Raising a lower bound one operator at a time: the out-of-plane π electrons of propynal with its C1–C2 bond stretched to 3.00 Å, with one electron added

Propynal (C₃H₂O, SMILES C#CC=O, with its heavy atoms numbered from the left), with its C1–C2 bond stretched from 1.20 to 3.00 Å. Bond lengths in Å: C2–C3 1.43; C3–O 1.20. We keep 4 electrons in 4 localized RHF/6-31G* orbitals, and freeze the other 24. Filled in the mean field: 1 = π(C3–O), 2 = π(C2–C3). Empty: 3 = π*(C2–C3–O), 4 = p(C1).

Let a_p and b_p remove an up and a down electron from orbital p, and E_pq = a_p†a_q + b_p†b_q. Then H = Σ h_pq E_pq + ½ Σ (pq|rs) (E_pq E_rs − δ_qr E_ps) is defined by these rounded integrals, with h_pq = h_qp and (pq|rs) = (qp|rs) = (rs|pq). Any others are set to zero. That can drop small repulsion integrals, apart from their mean field, which we add to h. With that and the rounding, this H is only a model of the active space. Energies are in millihartree.
h11 = −1720, h22 = −1444, h33 = −1269, h44 = −429, h12 = −77, h13 = −32, h14 = −5, h23 = 65, h24 = 21, h34 = −6
(11|11) = 649, (11|22) = 270, (11|33) = 462, (11|44) = 104, (22|22) = 505, (22|33) = 387, (22|44) = 159, (33|33) = 506, (33|44) = 125, (44|44) = 608
(12|12) = 13, (13|13) = 112, (23|23) = 86
(11|12) = −9, (11|13) = 119, (11|14) = 5, (11|23) = −82, (11|24) = −5, (11|34) = 3, (22|13) = −54, (22|23) = 69, (22|24) = −11, (22|34) = −4, (33|12) = 22, (33|13) = −26, (33|14) = 2, (33|23) = −61, (33|24) = −8, (44|12) = −3, (44|13) = −9, (44|14) = −3, (44|23) = 22, (44|24) = 10
(12|13) = −30, (12|23) = −21, (13|14) = 2, (13|23) = 2, (23|24) = −2, (23|34) = −3

Here we add one electron, and keep the same orbitals and geometry.

E₀ is the lowest energy of this finite-basis H for N↑ = 3 up and N↓ = 2 down electrons. Write u_p = a_p†a_p and d_p = b_p†b_p for the occupations. ⟨H⟩ is linear in the moments, the expectation values of normal-ordered products, which make up the reduced density matrices (RDMs). As H is real, we can take the state to be real, so that a product and its adjoint have the same moment. Minimizing ⟨H⟩ over all values of the moments that meet a chosen set of necessary conditions is a semidefinite program, and gives a lower bound (the variational 2-RDM method, or bootstrap).

The N-representability conditions that we impose are:
- Sum rules: ⟨(N↑ − 3)X⟩ = ⟨(N↓ − 2)X⟩ = 0, where X is 1, a_p†a_q or b_p†b_q.
- Box bounds: a product of occupations has a moment between 0 and 1, and any other moment is within ±0.5.
- ⟨A†A⟩ ≥ 0 for each single operator A that is a product of one or two creators or annihilators.
- The square O†O has ⟨O†O⟩ ≥ 0 for every real combination O of the operators in a chosen basis, so that their moment matrix ⟨A†B⟩ is positive semidefinite. It has a block for each way of changing N↑ and N↓: a†a (with b†b and 1), a†b, b†a, aa, ba, bb, a†a†, a†b†, b†b†, a, b, a† and b†. Complete blocks give the P (pair), Q (hole pair) and G (particle–hole) conditions.

This H is small enough to diagonalize, so we do that first. To make a trial state, we take the main kets of the exact lowest state, and optimize and round their amplitudes. This trial state, which we don't normalize, gives an upper bound. In its kets, pq creates the singlet pair a_p†b_q† + a_q†b_p†, pp creates a_p†b_p†, and a lone p creates a_p†.
ψ = 200|11 22 4⟩ − 23|11 33 4⟩ − 19|22 33 4⟩ − 16|11 23 4⟩ + 10|11 22 3⟩ + 3|11 44 2⟩ − 3|12 33 4⟩
Its energy is U ≈ −4047.421, and its correlation energy, counted from its first ket, is 24. The orbitals hold 1.98, 1.96, 0.06 and 1.00 electrons. By the gap we mean U minus the lower bound, and by a gain or loss a rise or fall of the lower bound. We also solve with complete blocks beforehand, and use that bound and E₀ to judge our progress and decide when to stop.

We start from 73 operators, and add 5 by a quick search that, after each solve, takes the candidate with the highest estimated gain per operator. That gives this basis:
Complete blocks: a, b, a†, b†
Block a†a: all but a1†a2, a1†a4, a2†a1, a3†a2, a3†a4, a4†a1, a4†a3, b1†b4, b2†b1, b3†b2, b3†b4, b4†b1 and b4†b3
Block a†b: all but a1†b2, a1†b4, a2†b1, a3†b2, a3†b4, a4†b1 and a4†b3
Block b†a: b1†a1, b1†a3, b2†a2, b2†a4, b3†a1, b3†a3, b4†a2, b4†a4
Block aa: a3a1, a4a2
Block ba: b1a1, b3a1, b2a2, b4a2, b1a3, b3a3, b2a4, b4a4
Block bb: b3b1, b4b2
Block a†a†: a1†a3†, a2†a4†
Block a†b†: all but a1†b2†, a1†b4†, a2†b1†, a3†b2†, a3†b4†, a4†b1† and a4†b3†
Block b†b†: b1†b3†, b2†b4†
The bound is then −4106.7.

At each step we look for single operators or small groups that would rule out the current minimizer, and shortlist them, mainly by cheap estimates that use ψ. We try each candidate by solving again, and keep the one that raises the bound most per operator. Those that we show or work through are picked afterwards: the winner, and a sample that favours large gains and violations. Choices are made before rounding, and ties or very near ties are broken arbitrarily. Gains, losses and computed bounds follow from the rounded gaps, so a very small gain or loss shows as zero. Moments, matrix entries, weights and other diagnostics are each rounded from unrounded values, so they can disagree in the last digits, or show as zero when small. Numbers are computed in floating point unless they are called proved. Proved bounds are rounded outwards, and the windows between them come from the printed numbers, as do percentages. By the minimizer we mean the optimal moments, taken near their analytic centre if they aren't unique.

The dual solution is a certificate: it writes ⟨H⟩ as the bound plus nonnegative terms, such as weighted squares. A term's slack is its value in ψ, so the slacks add up to the gap and show where the bound, or ψ, falls short. In a tight certificate, an operator's square can therefore have a large weight only if the operator nearly annihilates ψ. A certificate's split into squares isn't unique, so squares that we quote in different places can come from different splits. In tables, O combines the new operators, and perhaps some already in the basis, so that its square has a negative average at the minimizer.

Step 1. The gap is 59.3. We try 47 candidates, and show 8.
Slack in each block or other part of the certificate, leaving out any that rounds to zero: box bounds 49, a†a 8, a†b 1, a†b† 1.
Terms with most slack, taking at most one from each block: 12(0.5 − ⟨d1a1†a2⟩) has 6; 10(0.5 − ⟨d4a1†a4⟩) has 5.
The off-diagonal moments that lower the minimizer's energy most, relative to ψ, are ⟨d1a1†a2⟩ = 0.5 (0.00 in ψ; coefficient −18 in ⟨H⟩, counting every term with this moment), ⟨a1†b1†b2a3⟩ = 0.11 (−0.01 in ψ; coefficient −60 in ⟨H⟩), ⟨a2†b2†b3a3⟩ = −0.15 (−0.11 in ψ; coefficient 172 in ⟨H⟩) and ⟨u1b1†b4⟩ = −0.5 (0.00 in ψ; coefficient 10 in ⟨H⟩).
add | O | ⟨O†O⟩ | in ψ | gain
a1†a4 | a1†a4 + 0.7 b1†b3 − 0.7 d4 | −1.4 | 0.01 | 16.0
a4†a1 | a4†a1 + 0.7 b1†b3 − 0.7 d4 | −1.4 | 0.01 | 16.5
a1†b4 | a1†b3 − a1†b4 | −1.0 | 0.01 | 14.9
a4a3 | a3a1 − a4a3 | −0.91 | 0.050 | 1.9
b4a1 | b4a1 − b4a4 | −1.0 | <0.01 | 13.3
a3†a4† | a1†a3† − a3†a4† | −1.0 | 0 | 2.4
a1†b4† | a1†b3† + a1†b4† | −1.0 | 0.01 | 14.9
a4†b1† | a3†b1† + a4†b1† | −1.2 | 0 | 15.5
We keep a4†a1, which moves an electron from π(C3–O) to p(C1). The new certificate has a4†a1 in the square of a4†a1 − 0.6 b1†b2 + 0.36 a1†a3 − 0.38 + …, with weight 44.

Step 2. The gap is 42.8. We try 47 candidates, and show 8.
Terms with most slack: 12(0.5 − ⟨d1a1†a2⟩) has 6; the square of b1†b2 − 0.64 b1†b3 + 0.49 d2 − 0.84 + … with weight 162 has 4.3.
(a) The minimizer has ⟨a1†b4†b1a3⟩ = −0.5 (0.00 in ψ; coefficient 4 in ⟨H⟩), ⟨u3⟩ = 0.06, ⟨d4⟩ = 0.01, ⟨u1u3⟩ = 0.04 and ⟨d1d4⟩ = 0.01. For O = a1†a3 + b1†b4,
⟨O†O⟩ = [⟨u3⟩ − ⟨u1u3⟩] + [⟨d4⟩ − ⟨d1d4⟩] + 2⟨a1†b4†b1a3⟩ = 0.02 + 0.00 − 1.00 = −0.98, against 0.01 in ψ.
Adding b1†b4 would constrain ⟨u4b1†b4⟩, ⟨u1b1†b4⟩, ⟨a1†b4†b1a3⟩, ⟨a1†b1†b4a3⟩ and 2 more, whose box-bound terms have slack 4.0 + 4.0 + 2.0 + 2.0 + 2.0 = 14.0. It gains 14.0.
(b) The minimizer has ⟨u1b1†b4⟩ = −0.5 (0.00 in ψ; coefficient 10 in ⟨H⟩), ⟨u4b1†b4⟩ = 0.5 (0.00 in ψ; coefficient −6 in ⟨H⟩), ⟨u1⟩ = 0.99, ⟨u4⟩ = 0.99, ⟨d1⟩ = 0.98 and ⟨u1u4⟩ = 0.97. For O = u1 − u4 + 0.7 b4†b1,
⟨O†O⟩ = ⟨u1⟩ + ⟨u4⟩ + 0.49[⟨d1⟩ − ⟨d1d4⟩] − 2⟨u1u4⟩ + 1.4⟨u1b1†b4⟩ − 1.4⟨u4b1†b4⟩ = 0.99 + 0.99 + 0.48 − 1.94 − 0.70 − 0.70 = −0.88, against 0.50 in ψ.
Adding b4†b1 would constrain ⟨u4b1†b4⟩, ⟨u1b1†b4⟩, ⟨a1†b4†b1a3⟩, ⟨a1†b1†b4a3⟩ and 2 more, whose box-bound terms have slack 4.0 + 4.0 + 2.0 + 2.0 + 2.0 = 14.0. It gains 13.2.
Gains from other candidates: a2†a1 → 9.4; a1†b4 → 9.8; a3†b2 → 5.5; b4a1 → 8.4; b2a3 → 3.5; a1†b4† → 9.9.
We keep b1†b4, which moves an electron from p(C1) to π(C3–O). Since b1†b4 puts an electron into the nearly full π(C3–O), it nearly annihilates ψ, and its square averages to about 0 there. The new certificate has b1†b4 in the square of b1†b4 + 0.55 a4†a1 − 0.36 b1†b3 − 0.68 + …, with weight 33.

Step 3. The gap is 28.79. We try 51 candidates, and show 10.
Slack by part: box bounds 18.9, a†a 8.3, a†b 0.3, b†a 0.1, ba 0.1, a†b† 1.1.
Terms with most slack: 12(0.5 − ⟨d1a1†a2⟩) has 6; the square of b1†b2 − 0.64 b1†b3 + 0.4 d2 − 0.62 + … with weight 156 has 4.3; 8.0(0.5 − ⟨d2a3†a4⟩) has 3.6.
(a) The minimizer has ⟨d2a3†a4⟩ = 0.5 (0.05 in ψ; coefficient −8 in ⟨H⟩), ⟨u3⟩ = 0.06, ⟨u4⟩ = 0.99, ⟨d2⟩ = 0.97, ⟨u3d2⟩ = 0.03, ⟨u4d2⟩ = 0.96 and ⟨a3†a4⟩ = 0.08. For O = a3†b2† − a4†b2†,
⟨O†O⟩ = [1 − ⟨u3⟩ − ⟨d2⟩ + ⟨u3d2⟩] + [1 − ⟨u4⟩ − ⟨d2⟩ + ⟨u4d2⟩] − 2[⟨d2a3†a4⟩ − ⟨a3†a4⟩] = 0.00 + 0.00 − 0.84 = −0.84, against 0.006 in ψ.
Adding a3†b2† would constrain ⟨d2a3†a4⟩, whose box-bound term has slack 3.6. It gains 10.29.
(b) The minimizer has ⟨d2a1†a2⟩ = −0.5 (0.00 in ψ; coefficient 0 in ⟨H⟩), ⟨d1a1†a2⟩ = 0.5 (0.00 in ψ; coefficient −18 in ⟨H⟩), ⟨u2⟩ = 0.97, ⟨d1⟩ = 0.98, ⟨u1u2⟩ = 0.96 and ⟨d1d2⟩ = 0.95. For O = a1†a2 − 0.7 d1 + 0.7 d2,
⟨O†O⟩ = [⟨u2⟩ − ⟨u1u2⟩] + 0.49⟨d1⟩ + 0.49⟨d2⟩ − 1.4⟨d1a1†a2⟩ + 1.4⟨d2a1†a2⟩ − 0.98⟨d1d2⟩ = 0.01 + 0.48 + 0.48 − 0.70 − 0.70 − 0.93 = −1.36, against 0.02 in ψ.
Adding a1†a2 would constrain ⟨d1a1†a2⟩ and ⟨d2a1†a2⟩, whose box-bound terms have slack 6.0 + 3.0 = 9.0. It gains 9.41.
Gains from other candidates: a2†a1 → 9.41; a4†a3 → 7.04; a4†b3 → 0.76; b1†a2 → 6.08; b2†a1 → 7.91; b2†a3 → 3.35; b4a3 → 0.11; a1†b2† → 3.85.
We keep a3†b2†, which puts a pair into π(C2–C3) and π*(C2–C3–O). To see why a3†b2† and a3†b3† go together, note that a3†b2†|11 23 4⟩ = −a3†b3†|11 22 4⟩. These kets have amplitudes −16 and 200 in ψ, so they cancel in a3†b2† − 0.08 a3†b3†. Its square averages to 0.00022 in ψ, against 0.0064 for a3†b2† alone. The new certificate has a3†b2† in the square of a3†b2† + 0.59 a2†b3† + 0.3 a2†b2† − 0.1 a3†b3† + …, with weight 155, and its cross terms with a3†b2† supply 93 of the coefficient 138 of ⟨d2a2†a3⟩ in ⟨H⟩.

Step 4. The gap is 18.50. We try 46 candidates, and show 13.
(a) The minimizer has ⟨d2a1†a2⟩ = −0.5 (0.00 in ψ; coefficient 0 in ⟨H⟩), ⟨d1a1†a2⟩ = 0.5 (0.00 in ψ; coefficient −18 in ⟨H⟩), ⟨u1⟩ = 0.99, ⟨d1⟩ = 0.99, ⟨d2⟩ = 0.97, ⟨u1u2⟩ = 0.97 and ⟨d1d2⟩ = 0.96. For O = a2†a1 − 0.7 d1 + 0.7 d2,
⟨O†O⟩ = [⟨u1⟩ − ⟨u1u2⟩] + 0.49⟨d1⟩ + 0.49⟨d2⟩ − 1.4⟨d1a1†a2⟩ + 1.4⟨d2a1†a2⟩ − 0.98⟨d1d2⟩ = 0.02 + 0.49 + 0.48 − 0.70 − 0.70 − 0.94 = −1.35, against 0.03 in ψ.
Adding a2†a1 would constrain ⟨d1a1†a2⟩ and ⟨d2a1†a2⟩, whose box-bound terms have slack 6.0 + 3.0 = 9.0. It gains 9.50.
(b) The minimizer has ⟨u2⟩ = 0.98. For O = a1†a2 − 0.7 d1 + 0.7 d2,
⟨O†O⟩ = [⟨u2⟩ − ⟨u1u2⟩] + 0.49⟨d1⟩ + 0.49⟨d2⟩ − 1.4⟨d1a1†a2⟩ + 1.4⟨d2a1†a2⟩ − 0.98⟨d1d2⟩ = 0.01 + 0.49 + 0.48 − 0.70 − 0.70 − 0.94 = −1.36, against 0.02 in ψ.
Adding a1†a2 would constrain ⟨d1a1†a2⟩ and ⟨d2a1†a2⟩, whose box-bound terms have slack 6.0 + 3.0 = 9.0. It gains 9.17.
(c) The minimizer has ⟨d3a3†a4⟩ = 0.31 (0.00 in ψ; coefficient 0 in ⟨H⟩), ⟨u3d3⟩ = 0.03 and ⟨u4d3⟩ = 0.03. For O = b3a3 − b3a4,
⟨O†O⟩ = ⟨u3d3⟩ + ⟨u4d3⟩ − 2⟨d3a3†a4⟩ = 0.03 + 0.03 − 0.62 = −0.56, against 0.050 in ψ.
Adding b3a4 gains 0.76. The new minimizer satisfies this square mainly by moving ⟨d3a3†a4⟩ from 0.31 to 0.00.
Gains from other candidates: a3†a2 → 1.76; a4†a3 → 3.94; b3†b4 → 3.05; a1†b4 → 3.09; a2†b1 → 6.10; b1†a2 → 6.14; b4†a3 → 0.00; a2†b1† → 7.06; a3†b4† → 0.28; a4†b1† → 3.77.
We keep a2†a1, which moves an electron from π(C3–O) to π(C2–C3). Since a2†a1 puts an electron into the nearly full π(C2–C3), it nearly annihilates ψ, and its square averages to only 0.019 there. The new certificate has a2†a1 in the square of b1†b2 − 0.73 a2†a1 − 0.57 u1 + 0.52 + …, with weight 65.

Step 5. The gap is 9.00. We try 47 candidates, and show 7.
Terms with most slack: 6.0(0.5 + ⟨d1a3†a4⟩) has 3.3; 6.0(0.5 + ⟨u1b3†b4⟩) has 3.0; the square of u1 + 0.86 d1 + 0.85 d3 − 3.09 + … with weight 183 has 1.3.
Off the diagonal, the energy is lowered most by ⟨d1a3†a4⟩ = −0.5 (0.05 in ψ; coefficient 6 in ⟨H⟩), ⟨u1b3†b4⟩ = −0.5 (0.00 in ψ; coefficient 6 in ⟨H⟩) and ⟨a2†b2†b3a3⟩ = −0.127 (−0.111 in ψ; coefficient 172 in ⟨H⟩).
The minimizer has ⟨a1†b4†b2a2⟩ = −0.066 (0.00 in ψ; coefficient 0 in ⟨H⟩), ⟨d2⟩ = 0.97, ⟨d4⟩ = 0.00, ⟨u1d2⟩ = 0.97 and ⟨u2d4⟩ = 0.00. For O = a2†b4 − 0.9 a1†b2,
⟨O†O⟩ = [⟨d4⟩ − ⟨u2d4⟩] + 0.81[⟨d2⟩ − ⟨u1d2⟩] + 1.8⟨a1†b4†b2a2⟩ = 0.000 + 0.000 − 0.119 = −0.119, against 0.007 in ψ.
Adding a1†b2 gains 0.18.
Other candidates:
add | O | ⟨O†O⟩ | in ψ | gain
a4†a3 | a4†a3 + 0.8 d1 − 0.6 u1 | −0.89 | 0.062 | 3.87
a1†b4 | a1†b3 − a1†b4 | −1.0 | 0.01 | 3.07
a3†b4 | a3†b4 + a4†b4 | −0.62 | <0.001 | 0.93
a4†b1 | a4†b1 − 0.4 a3†b1 | −0.23 | 0.20 | 3.68
a3†b4† | a4†b4† − 0.2 a3†b4† | −0.025 | 0.060 | 0.29
a4†b1† | a3†b1† + a4†b1† | −1.2 | 0 | 3.69
We keep a4†a3, which moves an electron from π*(C2–C3–O) to p(C1). The new certificate has a4†a3 in the square of a4†a3 + 0.61 b1†b4 + 0.41 u3 − 0.54 + …, with weight 32.

Step 6. The gap is 5.13. We try 44 candidates, and show 11.
(a) The minimizer has ⟨u1b3†b4⟩ = −0.5 (0.00 in ψ; coefficient 6 in ⟨H⟩), ⟨u1⟩ = 0.99, ⟨d3⟩ = 0.03, ⟨d4⟩ = 0.00, ⟨u1d3⟩ = 0.02, ⟨u1d4⟩ = 0.00 and ⟨b3†b4⟩ = 0.01. For O = a1†b3† + a1†b4†,
⟨O†O⟩ = [1 − ⟨u1⟩ − ⟨d3⟩ + ⟨u1d3⟩] + [1 − ⟨u1⟩ − ⟨d4⟩ + ⟨u1d4⟩] + 2[⟨u1b3†b4⟩ − ⟨b3†b4⟩] = 0.00 + 0.01 − 1.02 = −1.01, against 0.01 in ψ.
Adding a1†b4† would constrain ⟨u1b3†b4⟩, whose box-bound term has slack 3.0. It gains 3.08.
(b) For O = b3a1 + b4a1,
⟨O†O⟩ = ⟨u1d3⟩ + ⟨u1d4⟩ + 2⟨u1b3†b4⟩ = 0.02 + 0.00 − 1.00 = −0.98, against 0.02 in ψ.
Adding b4a1 would constrain ⟨u1b3†b4⟩, whose box-bound term has slack 3.0. It gains 2.98.
Gains from other candidates: a1†a2 → 0.44; b3†b4 → 3.05; b4†b3 → 3.03; a1†b2 → 0.12; a1†b4 → 3.08; a3†b2 → 0.89; a3†b4 → 0.23; b4†a3 → 0.00; b4a3 → 0.11.
We keep a1†b4†, which puts a pair into π(C3–O) and p(C1). The new certificate has a1†b4† in the square of a3†b1† + 0.74 a1†b3† + 0.73 a3†b2† + 0.03 a1†b4† + …, with weight 123, and its cross terms with a1†b4† supply all of the coefficient 6 of ⟨u1b3†b4⟩ in ⟨H⟩.

If a square averages to −v at the minimizer, forcing it up to zero should raise the bound by about kv²/2, where k is its stiffness. A new operator often gains more than that, since it allows other squares too. One extra solve gives the stiffness of every square: 1/k = gᵀ(∇²Φ)⁻¹g, where g is the gradient of that average with respect to the independent moments, and Φ = −μ Σ log det is the interior-point solver's barrier, summed over the blocks and scalar inequalities, at the central path's point with μ = gap/200. These estimates can be a poor guide, so we leave them out at steps where box bounds account for much of the gap, and out of a step's table, or its set of worked examples, if that has an estimate far above the gap.

Step 7. The gap is 2.046. We try 48 candidates, and show 10.
Slack by part: single operators 0.04, a†a 1.58, a†b 0.04, b†a 0.03, ba 0.14, a†b† 0.22.
Terms with most slack: the square of u1 + 0.89 d1 + 0.88 d3 − 3.26 + … with weight 181 has 1.1.
(a) The minimizer has ⟨a1†b3†b1a4⟩ = −0.007 (0.000 in ψ; coefficient 4 in ⟨H⟩) and ⟨u4d1⟩ = 0.979 (0.989 in ψ). For A = a1†b3† and B = a4†b1†,
⟨A†A⟩ = 1 − ⟨u1⟩ − ⟨d3⟩ + ⟨u1d3⟩ = 0.000
⟨A†B⟩ = ⟨a1†b3†b1a4⟩ = −0.0071, ⟨B†B⟩ = 1 − ⟨u4⟩ − ⟨d1⟩ + ⟨u4d1⟩ = 0.002
So O = A + 0.9B has ⟨O†O⟩ = −0.011, against 0 in ψ.
Adding a4†b1† would give the enlarged matrix the lowest eigenvalue −0.0074, whose eigenvector's square has stiffness 750, which suggests a gain of 0.021. It gains 0.055. The new minimizer satisfies this square mainly by moving ⟨a1†b3†b1a4⟩ from −0.0071 to −0.0008.
(b) The minimizer has ⟨u3⟩ = 0.045 (0.030 in ψ) and ⟨u2u4⟩ = 0.965 (0.978 in ψ). For A = a2†a4† and B = a3†a4†,
⟨A†A⟩ = 1 − ⟨u2⟩ − ⟨u4⟩ + ⟨u2u4⟩ = 0
⟨A†B⟩ = −⟨a2†a3⟩ + ⟨u4a2†a3⟩ = −0.0051, ⟨B†B⟩ = 1 − ⟨u3⟩ − ⟨u4⟩ + ⟨u3u4⟩ = 0
So O = A + B has ⟨O†O⟩ = −0.010, against 0 in ψ.
Adding a3†a4† would give eigenvalue −0.0054 and stiffness 30000, so we expect 0.44. It gains 0.636.
(c) The minimizer has ⟨u2a3†a4⟩ = 0.09 (0.05 in ψ; coefficient −4 in ⟨H⟩) and ⟨a2†b2†b4a3⟩ = 0.029 (0.000 in ψ; coefficient −4 in ⟨H⟩). For A = b2†b4, B = b2†b3, C = a4†a2 and D = a3†a2,
⟨A†A⟩ = ⟨d4⟩ − ⟨d2d4⟩ = 0.002
⟨A†B⟩ = ⟨b3†b4⟩ − ⟨d2b3†b4⟩ = 0.0052, ⟨B†B⟩ = ⟨d3⟩ − ⟨d2d3⟩ = 0.022
⟨A†C⟩ = ⟨a2†b2†b4a4⟩ = 0.000, ⟨B†C⟩ = ⟨a2†b2†b3a4⟩ = 0.005, ⟨C†C⟩ = ⟨u2⟩ − ⟨u2u4⟩ = 0.012
⟨A†D⟩ = ⟨a2†b2†b4a3⟩ = 0.029, ⟨B†D⟩ = ⟨a2†b2†b3a3⟩ = −0.125, ⟨C†D⟩ = −⟨u2a3†a4⟩ = −0.090, ⟨D†D⟩ = ⟨u2⟩ − ⟨u2u3⟩ = 0.96
So O = A − 0.9B − 0.7C − 0.2D has ⟨O†O⟩ = −0.021, against 0.0072 in ψ.
Adding a3†a2 would give eigenvalue −0.014 and stiffness 5100, so we expect 0.50. It gains 1.394.
Gains from other candidates: a1†a2 → 0.398; a3†a4 → 0.391; b3†b4 → 0.052; a1†b4 → 0.052; a3†b2 → 0.882; b1†a2 → 0.193; a1†b2† → 0.162.
We keep a3†a2, which moves an electron from π(C2–C3) to π*(C2–C3–O).

Step 8. The gap is 0.652. We try 45 candidates, and show 8.
Slack by part: single operators 0.07, a†a 0.41, a†b 0.04, b†a 0.03, ba 0.05, a†b† 0.05.
Terms with most slack: the square of u2 + 0.87 d3 + 0.76 d1 − 2.79 + … with weight 195 has 0.15; the square of a3†b4 with weight 316 has 0.07; the square of b4a4 + 0.03 b2a4 + … with weight 249 has 0.05.
add | lowest eigenvector of the enlarged matrix | eigenvalue −v | eigenvector's square in ψ | k | kv²/2 | gain
b3†b4 | 0.7 a1†a3 − 0.7 b3†b4 + 0.1 a2†a3 − 0.1 d1 + … | −0.0060 | 0.00032 | 360 | 0.006 | 0.043
a3†b2 | 0.6 a2†b3 + 0.4 a4†b4 − 0.4 a3†b3 − 0.1 a3†b2 + … | −0.0046 | 0.00006 | 2400 | 0.025 | 0.260
a3†b4 | 0.7 a3†b4 + 0.7 a1†b3 + 0.2 a2†b3 − 0.08 a2†b4 + … | −0.0073 | 0.00017 | 5.6 | <0.001 | 0.135
b1†a2 | 0.8 b1†a3 + 0.4 b2†a2 + 0.3 b1†a2 − 0.08 b3†a1 + … | −0.0012 | 0.00072 | 73000 | 0.053 | 0.064
b3†a2 | 0.7 b2†a2 + 0.6 b1†a3 + 0.3 b1†a1 − 0.04 b3†a2 + … | −0.00035 | 0.00024 | 190000 | 0.012 | 0.016
b2a1 | 0.9 b3a3 − 0.3 b4a2 + 0.1 b2a2 − 0.014 b2a1 + … | −0.00015 | 0.00077 | 57000 | 0.001 | 0.002
a1†a2† | 0.7 a1†a2† − 0.7 a1†a3† + 0.1 a2†a4† | −0.0014 | 0 | 56000 | 0.055 | 0.079
a2†b1† | 0.7 a2†b1† − 0.5 a3†b1† − 0.3 a3†b2† − 0.3 a1†b3† + … | −0.0036 | 0.00014 | 27000 | 0.17 | 0.297
We keep a2†b1†, which puts a pair into π(C3–O) and π(C2–C3). The new certificate has a2†b1† in the square of a2†b1† − 0.67 a3†b1† − 0.35 a1†b1† + 0.13 a2†b2† + …, with weight 125, and its cross terms with a2†b1† supply −33 of the coefficient −154 of ⟨b1†b2⟩ in ⟨H⟩.

With 8 operators added, the bound is −4047.776 and the gap is 0.355. We stop here, because little is left to gain in this way.

To judge what completing one block would gain, we can add up kv²/2 over the negative eigenvectors that it would have at the last minimizer:
block | lowest eigenvalue | Σ kv²/2 | gain
a†a | −0.0024 | <0.001 | 0.179
a†b | −0.0036 | <0.001 | 0.230
b†a | −0.00060 | <0.001 | 0.041
aa | 0.0076 | 0 | 0.000
ba | −0.0012 | <0.001 | 0.046
bb | −0.00034 | 0.011 | 0.013
a†a† | −0.00072 | 0.007 | 0.039
a†b† | −0.0033 | <0.001 | 0.150
b†b† | −0.00034 | 0.011 | 0.013
Completing every block, which gives all of P, Q and G, would leave a gap of 0.122. Adding the T1 and T2 conditions as well, ⟨O†O + OO†⟩ ≥ 0 for every cubic O, would leave 0.122.

To see which of the first 7 choices still matter, we take each out of the final basis in turn:
operators | gain when added | loss if removed now
a4†a1 | 16.5 | 9.13
b1†b4 | 14.0 | 7.11
a3†b2† | 10.29 | 4.29
a2†a1 | 9.50 | 0.429
a4†a3 | 3.87 | 3.46
a1†b4† | 3.08 | 3.05
a3†a2 | 1.394 | 0.866

Call an orbital full if it holds over 1.5 electrons in ψ, empty if under 0.5, and otherwise half-full. This is what the bound loses when a whole class of operators is taken out of the basis, leaving aside the constant and any linear operators:
takes electrons from | puts them into | operators | loss
full | full | 10 | 75.9
empty | full | 7 | 237.4
half-full | full | 5 | 11.33
full | empty | 5 | 7.83
empty | empty | 4 | 3.04
full | half-full | 5 | 11.29
empty | half-full | 1 | 3.46
half-full | half-full | 4 | 0.000
empty, full | – | 4 | 0.005
full, half-full | – | 4 | 0.151
full, full | – | 2 | 0.005
empty, empty | – | 1 | 0.079
half-full, half-full | – | 1 | 0.175
– | empty, full | 6 | 20.63
– | full, half-full | 5 | 3.23
– | full, full | 3 | 23.71
– | empty, empty | 1 | 12.00
– | half-full, half-full | 1 | 0.094

The sum-of-squares certificate for the conditions that we chose, rounded to rational numbers and verified in exact arithmetic, proves E₀ ≥ −4047.776. These are some of its main squares:
weight | operator | slack
492 | a1†b1† + 0.43 a1†b3† + 0.26 a3†b1† + 0.26 a2†b2† + … | 0.003
454 | a2†b2† − 0.17 a1†b3† + 0.12 a2†b3† − 0.11 a3†b1† + … | 0.007
362 | a1†b3 + 0.16 a1†b1 + 0.15 a2†b3 − 0.14 a2†b2 + … | 0.010
171 | b2†b3 − 0.61 u1 − 0.56 u2 + 1.67 + … | 0.051
111 | b1†b2 − 0.68 a2†a1 + 0.46 u1 − 0.8 + … | 0.034
82 | u1 + 0.85 d3 − 0.84 a1†a3 − 2.5 + … | 0.035

With the trial state, we have proved −4047.776 ≤ E₀ ≤ −4047.421, a window of 0.355, or 1.5% of ψ's correlation energy. Our earlier diagonalization gave E₀ ≈ −4047.543, so the lower bound is off by 0.233 and the upper by 0.122.